Bounds from concavity in the extended Hubbard model of poly(m-phenylene)

An infinite chain of C6H4 units is modelled by one π orbital on each of the sites A, B, C, D, E, F (carbon). Each cell's bonds, with the far end's cell offset in brackets, are of four types:
  α: A–B, B–C, with t = 2.4
  β: A–F, C–D, with t = 2.4
  γ: D–E, E–F, with t = 2.4
  δ: C–A(1), with t = 2.2
Coordination numbers are 3 for A and C, and 2 for B, D, E and F.

  H = Σ_bonds [−t T_ij + V q_i q_j] + Σ_sites (U/2) q_i²,

with T_ij = Σ_σ (c†_iσ c_jσ + h.c.) and q_i = n_i − 1. Here V = 4 and U = 10. Energies are in eV. There is n = 1 electron per site, and e is the ground-state energy per site. What do energy bounds at other values of U prove about w = ⟨∂H/∂U⟩ per site, in any ground state at U = 10?

Bounds on e and w are rounded outwards (lower ones down, upper ones up). Gaps come from the printed numbers.

Here w = (1/6)⟨q_i² on A and C⟩ + (1/12)⟨q_i² on B⟩ + (1/6)⟨q_i² on D and F⟩ + (1/12)⟨q_i² on E⟩, averaged over equivalent terms. The ground state at U = 10 is a trial state at any other U, so e(U) ≤ e(10) + (U − 10)w. A lower bound at a larger U therefore limits w from below, and one at a smaller U from above.

Lower bounds come from Anderson's argument. In a symmetry-averaged state equivalent terms have equal means, so one cell of H has the same mean as any cluster operator h with the same total coefficient for each type of term. That mean is at least the lowest level of h over all particle numbers, or the sum of these if several clusters share h. The equivalent sites are A ~ C and D ~ F. The coefficients are optimized on the sites B0 C0 D0 A1 (I) and A0 D0 E0 F0 (II), and then on C0 A1 B1 C1 D1 E1 F1 A2, in 6 s a point. Sites are named by position, so B1 is site B of cell 1. Upper bounds are from matrix-product states of bond dimension up to 56. The gap between the two is given relative to the energy that the upper bound gains over uncorrelated sites, filled at random so as to minimize just the on-site terms. These have energy 0.

At U = 10, with sites numbered from 1 as listed, the coefficients on four sites round to
  h on I = −4.8 T_12 − 4.08 T_23 − 2.2 T_24 + 9.98 q_2² + 0.36 q_4² + 5 q_1² + 1.25 q_3² + 8 q_1 q_2 + 5.12 q_2 q_3 + 4 q_2 q_4.
  h on II = −0.72 T_14 − 2.07 T_23 − 2.73 T_34 − 0.34 q_1² + 2.14 q_2² + 6.61 q_4² + 5 q_3² + 2.88 q_1 q_4 + 2.57 q_2 q_3 + 5.43 q_3 q_4.
With 0, 1, 2, … electrons the lowest levels are about 33.71, 4.29, −9.784, −9.785, −9.784, −9.785, −9.784, 4.29, 33.71 on I; 24.29, 7.29, −2.23, −4.739, −4.738, −4.739, −2.23, 7.29, 24.29 on II. The proved minima give e ≥ [−9.7854 − 4.7393]/6 ≥ −2.4208. A separate certificate, not shown, has less rounded coefficients, and its own minima over all particle numbers give −2.4205.

At U = 20, the coefficients on four sites round to
  h on I = −4.8 T_12 − 3.36 T_23 − 2.2 T_24 + 20.33 q_2² − 0.03 q_4² + 10 q_1² + 1.05 q_3² + 8 q_1 q_2 + 2.34 q_2 q_3 + 4 q_2 q_4.
  h on II = −1.44 T_14 − 1.77 T_23 − 3.03 T_34 − 0.3 q_1² + 1.77 q_2² + 17.18 q_4² + 10 q_3² + 5.66 q_1 q_4 + 0.37 q_2 q_3 + 7.63 q_3 q_4.
The levels are about 45.69, 9.28, −3.75, −5.070, −5.072, −5.070, −3.75, 9.28, 45.69 on I; 42.31, 11.06, −0.81, −2.680, −2.675, −2.680, −0.81, 11.06, 42.31 on II. The proved minima give e ≥ [−5.0721 − 2.6796]/6 ≥ −1.2920. A separate certificate with less rounded coefficients gives −1.2912.

The table's other lower bounds, including all those on 8 sites, come from separate certificates that are not shown. Unless stated otherwise, what follows uses the better lower bound in each row.
U | lower bound, 4 sites | lower bound, 8 sites | upper bound | gap
0 | −5.8730 | −5.5858 | – | –
2.5 | −4.6852 | −4.4497 | – | –
5 | −3.7451 | −3.4566 | −3.4158 | 1.2%
7.5 | −2.9664 | −2.6391 | – | –
10 | −2.4205 | −2.0656 | −2.0460 | 0.96%
15 | −1.7237 | −1.3914 | – | –
20 | −1.2912 | −1.0243 | −1.0147 | 0.95%
30 | −0.8272 | −0.6595 | – | –
40 | −0.5984 | −0.4834 | – | –

The chords from U = 10 are:
  to 0: w ≤ (−2.0460 + 5.5858)/10 ≤ 0.354
  to 2.5: w ≤ (−2.0460 + 4.4497)/7.5 ≤ 0.321
  to 5: w ≤ (−2.0460 + 3.4566)/5 ≤ 0.283
  to 7.5: w ≤ (−2.0460 + 2.6391)/2.5 ≤ 0.238
  to 15: w ≥ (−1.3914 + 2.0460)/5 ≥ 0.130
  to 20: w ≥ (−1.0243 + 2.0460)/10 ≥ 0.102
  to 30: w ≥ (−0.6595 + 2.0460)/20 ≥ 0.069
  to 40: w ≥ (−0.4834 + 2.0460)/30 ≥ 0.052
So 0.130 ≤ w ≤ 0.238, from U = 15 and 7.5. The trial state has 0.183 (uncertified). With four sites the range is 0.075 to 0.340.

At U = 5 the best chords go to 7.5 and 2.5: w ≥ (−2.6391 + 3.4158)/2.5 ≥ 0.310 and w ≤ (−3.4158 + 4.4497)/2.5 ≤ 0.414, against 0.383 in the trial state.
At U = 20 the best chords go to 30 and 15: w ≥ (−0.6595 + 1.0147)/10 ≥ 0.035 and w ≤ (−1.0147 + 1.3914)/5 ≤ 0.076, against 0.055 in the trial state.
Thus w falls by at least 0.234 from U = 5 to 20. Concavity also fills in the table: e(12.5) is at least the average of −2.0656 and −1.3914, so at least −1.7285, and at most −2.0460 + 2.5 × (0.238) ≤ −1.4510 eV.